Cutting benzo[ghi]perylene into fragments: lower bounds in the extended Hubbard model

The molecule is C₂₂H₁₂, with the SMILES c1cc2ccc3ccc4ccc5cccc6c(c1)c2c3c4c56. Its 22 carbons, numbered in that order, have one π orbital each, and the 27 bonds are 1–2–…–18, 19–20–21–22, 1–18, 3–19, 6–20, 9–21, 12–22, 16–22 and 17–19. The Hamiltonian is H = −t Σ hᵢⱼ + U Σ nᵢ↑nᵢ↓ + V Σ (nᵢ − 1)(nⱼ − 1), where hᵢⱼ = Σσ (c†ᵢσ cⱼσ + h.c.) hops along a bond. Here t = 1, U = 4 and V = 1.5 on the bonds, so energies are in units of t.

We bound E₀, the lowest energy of this finite lattice model with 22 π electrons, using interacting pieces of at most six atoms.

Bounds are rounded outwards (lower ones down, upper ones up). Gaps and percentages come from the printed numbers.

From above, the best determinant found, which breaks spin symmetry with |n↑ − n↓| up to 0.54, gives −16.945 and a matrix-product state of bond dimension 300 gives E₀ ≤ −19.428, with a hopping energy of −28.8. For a lower bound, put xᵢ = nᵢ − 1 and qᵢ = xᵢ²/2. Since Σxᵢ = 0, the on-site terms equal 4Σqᵢ. If H is cut into pieces, E₀ is at least the sum of their lowest eigenvalues, each taken over all electron numbers N and spins S (Anderson's bound).

Start with the stars (an atom and its neighbours). Each term is shared equally among those of the 22 pieces that contain it. Like pieces share a row.

piece | how many | N, S | energy ≥
−(1/2)(h₁₂ + h₂₃) + (4/3)(q₁ + q₂) + q₃ + (3/4)(x₁x₂ + x₂x₃) | 10 | 3, 1/2 | −1.096
−(1/2)(h₁₂ + h₁,₁₈) + (4/3)(q₁ + q₂ + q₁₈) + (3/4)(x₁x₂ + x₁x₁₈) | 2 | 3, 1/2 | −1.053
−(1/2)(h₂₃ + h₃₄ + h₃,₁₉) + (4/3)(q₂ + q₄) + q₃ + q₁₉ + (3/4)(x₂x₃ + x₃x₄ + x₃x₁₉) | 4 | 4, 1 | −1.426
−(1/2)(h₃,₁₉ + h₁₇,₁₉ + h₁₉,₂₀) + q₃ + q₁₇ + q₁₉ + q₂₀ + (3/4)(x₃x₁₉ + x₁₇x₁₉ + x₁₉x₂₀) | 4 | 4, 1 | −1.492
−(1/2)(h₁₅,₁₆ + h₁₆,₁₇ + h₁₆,₂₂) + (4/3)q₁₅ + q₁₆ + q₁₇ + q₂₂ + (3/4)(x₁₅x₁₆ + x₁₆x₁₇ + x₁₆x₂₂) | 2 | 4, 1 | −1.460

So E₀ ≥ −10×1.096 − 2×1.053 − 4×1.426 − 4×1.492 − 2×1.460 = −27.658. The pieces' ground states disagree: ⟨h₁₅,₁₆⟩ is 1.03 in {15, 16, 17, 22} but 1.45 in {14, 15, 16} (the symmetry-averaged trial state has 1.20), and ⟨q₁₉⟩ is 0.107 in {6, 19, 20, 21} but 0.243 in {3, 17, 19, 20} (the trial state has 0.203). Moving a little of a term to the piece where it contributes the higher energy raises the sum.

The next table tunes the shares, then adds a free-electron piece that spans the whole graph (its minimum is −Σ|one-electron levels|), and then lets overlapping pieces trade terms Sᵢ·Sⱼ, xᵢxⱼ and longer hops that cancel in the sum.

pieces | how many | atoms in each | equal | tuned | free piece | trades | gap/hopping energy | seconds
bonds | 27 | 2 | −52.40 | −52.28 | −30.88 | −30.88 | 40% | 3.3
stars | 22 | 3–4 | −27.66 | −23.81 | −23.77 | −23.71 | 15% | 3.9
connected triples | 42 | 3 | −32.11 | −28.82 | −25.85 | −25.57 | 21% | 7.1
hexagons | 6 | 6 | −26.15 | −25.80 | −24.09 | −23.97 | 16% | 12
connected sets of four | 77 | 4 | −32.58 | −23.62 | −23.58 | −22.71 | 11% | 72
bonds with all their neighbours | 27 | 4–6 | −27.72 | −23.05 | −23.02 | −21.72 | 8.0% | 74

For the bonds with all their neighbours, the three steps remove 56%, 0.4% and 16% of the equal shares' gap. The stars end above the hexagons, although the latter have up to six atoms.

Here is a whole certificate on the stars, with the shares from the column “tuned” rounded. Copies are images under the twofold symmetry of H. A piece's slack is its mean in the symmetry-averaged trial state less its bound.

piece | copies | N, S | energy ≥ | slack
−0.3h₁₂ − 0.2h₂₃ + 0.2(q₁ + q₃) + 2.4q₂ + 0.3x₁x₂ + 0.7x₂x₃ | 2 | 3, 1/2 | −0.390 | 0.107
−0.7h₁₂ − 0.6h₁,₁₈ + 3.6q₁ + 0.7q₂ + 0.5q₁₈ + 1.2x₁x₂ + 1.1x₁x₁₈ | 2 | 2, 0 or 4, 0 | −1.366 | 0.185
−0.4h₁,₁₈ − 0.3h₁₇,₁₈ + 0.2q₁ + 0.3q₁₇ + 2.5q₁₈ + 0.4x₁x₁₈ + 0.8x₁₇x₁₈ | 2 | 3, 1/2 | −0.646 | 0.129
−0.8h₂₃ − 0.7h₃₄ − 0.6h₃,₁₉ + 0.9q₂ + 3.5q₃ + 0.4q₄ + 0.3q₁₉ + 0.8x₂x₃ + 0.7x₃x₄ + 1.1x₃x₁₉ | 2 | 4, 1 | −1.831 | 0.304
−0.3h₃₄ − 0.5h₄₅ + 0.2q₃ + 2.9q₄ + 0.5q₅ + 0.8x₃x₄ + 0.7x₄x₅ | 2 | 2, 0 or 4, 0 | −0.774 | 0.139
−0.4h₃,₁₉ − 0.5(h₁₇,₁₉ + h₁₉,₂₀) + 0.1q₃ + 0.3q₁₇ + 2.8q₁₉ + 0.4q₂₀ + 0.4x₃x₁₉ + 0.6x₁₇x₁₉ + 0.8x₁₉x₂₀ | 2 | 2, 0 or 6, 0 | −1.222 | 0.284
−0.5h₄₅ − 0.4h₅₆ + 0.7q₄ + 3q₅ + 0.2q₆ + 0.8x₄x₅ + 0.9x₅x₆ | 2 | 2, 0 or 4, 0 | −0.866 | 0.158
−0.6(h₅₆ + h₆₇) − 0.5h₆,₂₀ + 0.5(q₅ + q₇) + 3.3q₆ + 0.2q₂₀ + 0.6x₅x₆ + 0.7x₆x₇ + x₆x₂₀ | 2 | 2, 0 or 6, 0 | −1.454 | 0.284
−0.4h₆₇ − 0.5h₇₈ + 0.3q₆ + 2.9q₇ + 0.6q₈ + 0.8x₆x₇ + 0.75x₇x₈ | 2 | 3, 1/2 | −0.851 | 0.156
−0.5(h₆,₂₀ + h₁₉,₂₀ + h₂₀,₂₁) + 0.2q₆ + 0.5q₁₉ + 3.1q₂₀ + 0.3q₂₁ + 0.5x₆x₂₀ + 0.7x₁₉x₂₀ + 0.75x₂₀x₂₁ | 2 | 4, 1 | −1.221 | 0.277
−0.7h₁₅,₁₆ − 0.5(h₁₆,₁₇ + h₁₆,₂₂) + q₁₅ + 3.2q₁₆ + 0.2q₁₇ + 0.4q₂₂ + 0.7x₁₅x₁₆ + 0.75x₁₆x₁₇ + 0.9x₁₆x₂₂ | 2 | 4, 1 | −1.414 | 0.297

So E₀ ≥ −2×0.390 − 2×1.366 − 2×0.646 − 2×1.831 − 2×0.774 − 2×1.222 − 2×0.866 − 2×1.454 − 2×0.851 − 2×1.221 − 2×1.414 = −24.070. The slacks of all copies add up to 4.640, which is this certificate's gap up to rounding, and 13% of that lies in the piece on {2, 3, 4, 19} and its image. The best entry in the table of all the cuts gives −21.72 ≤ E₀ ≤ −19.428.